A one-dimensional mixture of five Bose gases with contact repulsion

Spinless particles fill an infinite line, with ħ = 1, total density 1 and pair potentials λc δ(x − x′). We bound the ground-state energy per particle, E, at λ = 0.05, 0.1, 0.5 and 5.

Species | Density | Mass | c with A | c with B | c with C | c with D | c with E
A (boson) | 0.4 | 1 | 8 | 3 | 5 | 0 | 0
B (boson) | 0.3 | 1 | 3 | 3 | 3 | 3 | 2
C (boson) | 0.1 | 2 | 5 | 3 | 5 | 1 | 0
D (boson) | 0.1 | 1 | 0 | 3 | 1 | 5 | 5
E (boson) | 0.1 | 0.5 | 0 | 2 | 0 | 5 | 8

Bounds on E and e(γ) are rounded outwards (lower ones down, upper ones up). Gaps come from the printed numbers.

A Lieb–Liniger gas of density n, inverse mass μ and coupling g has the energy density μn³e(γ)/2, with γ = g/(μn). Here e rises from γ at weak coupling to π²/3, and is enclosed from its integral equation, at the unrounded γ. The lowest state of any symmetry is bosonic, so this is a lower bound for any set of species that share μ and g. Split H into such pieces, where the μ's of those that hold a species add to at most its 1/mass, and the g's of those that hold a pair to at most its λc. The pieces' energies add to a lower bound.

λ | Piece | n | μ | g | γ | e(γ) ≥ | Energy
0.05 | ABC | 0.8 | 0.36 | 0.15 | 0.521 | 0.3786 | 0.03489
0.05 | AC | 0.5 | 0.135 | 0.1 | 1.48 | 0.8546 | 0.00721
0.05 | DE | 0.2 | 1 | 0.25 | 1.25 | 0.7557 | 0.00302
0.05 | A | 0.4 | 0.505 | 0.15 | 0.743 | 0.5061 | 0.00818
0.05 | E | 0.1 | 1 | 0.15 | 1.50 | 0.8622 | 0.00043
So E ≥ 0.0537. Unused coupling: BD 0.15, BE 0.1, CD 0.05.
0.1 | ABC | 0.8 | 0.39 | 0.3 | 0.962 | 0.6201 | 0.06191
0.1 | AC | 0.5 | 0.106 | 0.17 | 3.21 | 1.405 | 0.00931
0.1 | DE | 0.2 | 1 | 0.5 | 2.50 | 1.211 | 0.00484
0.1 | A | 0.4 | 0.504 | 0.33 | 1.64 | 0.9168 | 0.01479
0.1 | C | 0.1 | 0.004 | 0.03 | 75.0 | 3.121 | 0.00001
0.1 | E | 0.1 | 1 | 0.3 | 3.00 | 1.352 | 0.00068
So E ≥ 0.0915. Unused coupling: AC 0.03, BD 0.3, BE 0.2, CD 0.1.
0.5 | ABC | 0.8 | 0.5 | 1.3 | 3.25 | 1.415 | 0.1811
0.5 | AB | 0.7 | 0.13 | 0.2 | 2.20 | 1.116 | 0.0249
0.5 | DE | 0.2 | 1 | 2.5 | 12.5 | 2.461 | 0.0098
0.5 | A | 0.4 | 0.37 | 2.5 | 16.9 | 2.638 | 0.0312
0.5 | E | 0.1 | 1 | 1.5 | 15.0 | 2.571 | 0.0013
So E ≥ 0.248. Unused coupling: AC 1.2, BC 0.2, BD 1.5, BE 1, CC 1.2, CD 0.5.
5 | ABC | 0.8 | 0.5 | 8.6 | 21.5 | 2.758 | 0.3530
5 | AB | 0.7 | 0.5 | 6.37 | 18.2 | 2.677 | 0.2296
5 | DE | 0.2 | 1 | 25 | 125 | 3.187 | 0.0127
5 | E | 0.1 | 1 | 15 | 150 | 3.203 | 0.0016
So E ≥ 0.596. Unused coupling: AA 25.03, AB 0.03, AC 16.4, BB 0.03, BC 6.4, BD 15, BE 10, CC 16.4, CD 5.

From above, a group of species shares one Lieb–Liniger wavefunction, with μ averaged over its particles and g over its pairs. Groups that overlap are independent, and add the mean field λc n n′ for each two of their species. Separate domains divide the line; n is then the density inside one, and its energy is weighted by its share.

λ | Group | Domain (share) | n | μ | g | γ | e(γ) ≤ | Energy
0.05 | AC | 1 (1) | 0.5 | 0.9 | 0.346 | 0.769 | 0.5205 | 0.02928
0.05 | BDE | 1 (1) | 0.5 | 1.2 | 0.16 | 0.267 | 0.2129 | 0.01597
Mean field adds 0.02300, so E ≤ 0.0683.
0.1 | AC | 1 (0.72) | 25/36 | 0.9 | 0.692 | 1.11 | 0.6906 | 0.07493
0.1 | DE | 1 (0.72) | 5/18 | 1.5 | 0.575 | 1.38 | 0.8124 | 0.00940
0.1 | B | 2 (0.28) | 15/14 | 1 | 0.3 | 0.280 | 0.2222 | 0.03826
Mean field adds 0.00139, so E ≤ 0.1240.
0.5 | AC | 1 (0.7) | 5/7 | 0.9 | 3.46 | 5.38 | 1.830 | 0.2101
0.5 | DE | 1 (0.7) | 2/7 | 1.5 | 2.875 | 6.71 | 2.009 | 0.0246
0.5 | B | 2 (0.3) | 1 | 1 | 1.5 | 1.50 | 0.8624 | 0.1294
Mean field adds 0.0071, so E ≤ 0.372.
5 | A | 1 (0.54) | 20/27 | 1 | 40 | 54.0 | 3.060 | 0.3358
5 | DE | 1 (0.54) | 10/27 | 1.5 | 28.75 | 51.8 | 3.051 | 0.0628
5 | B | 2 (0.36) | 5/6 | 1 | 15 | 18.0 | 2.672 | 0.2783
5 | C | 3 (0.1) | 1 | 0.5 | 25 | 50.0 | 3.043 | 0.0761
So E ≤ 0.753.

Method | λ = 0.05 | λ = 0.1 | λ = 0.5 | λ = 5
E ≥, pieces of one species (0.04 s per λ) | 0.0274 | 0.0452 | 0.102 | 0.147
E ≥, pieces of up to two species (0.2 s) | 0.0509 | 0.0869 | 0.226 | 0.487
E ≥, pieces of up to three species (0.2 s) | 0.0537 | 0.0915 | 0.248 | 0.596
E ≥, pieces of up to four species (0.2 s) | 0.0537 | 0.0915 | 0.248 | 0.596
E ≥, pieces of up to five species (0.2 s) | 0.0537 | 0.0915 | 0.248 | 0.596
E ≤, all independent | 0.0705 | 0.1313 | 0.533 | 4.448
E ≤, one group | 0.0724 | 0.1342 | 0.483 | 1.378
E ≤, all apart | 0.1108 | 0.1994 | 0.633 | 1.432
E ≤, best grouping | 0.0683 | 0.1240 | 0.372 | 0.753
best gap/upper bound | 21% | 26% | 33% | 21%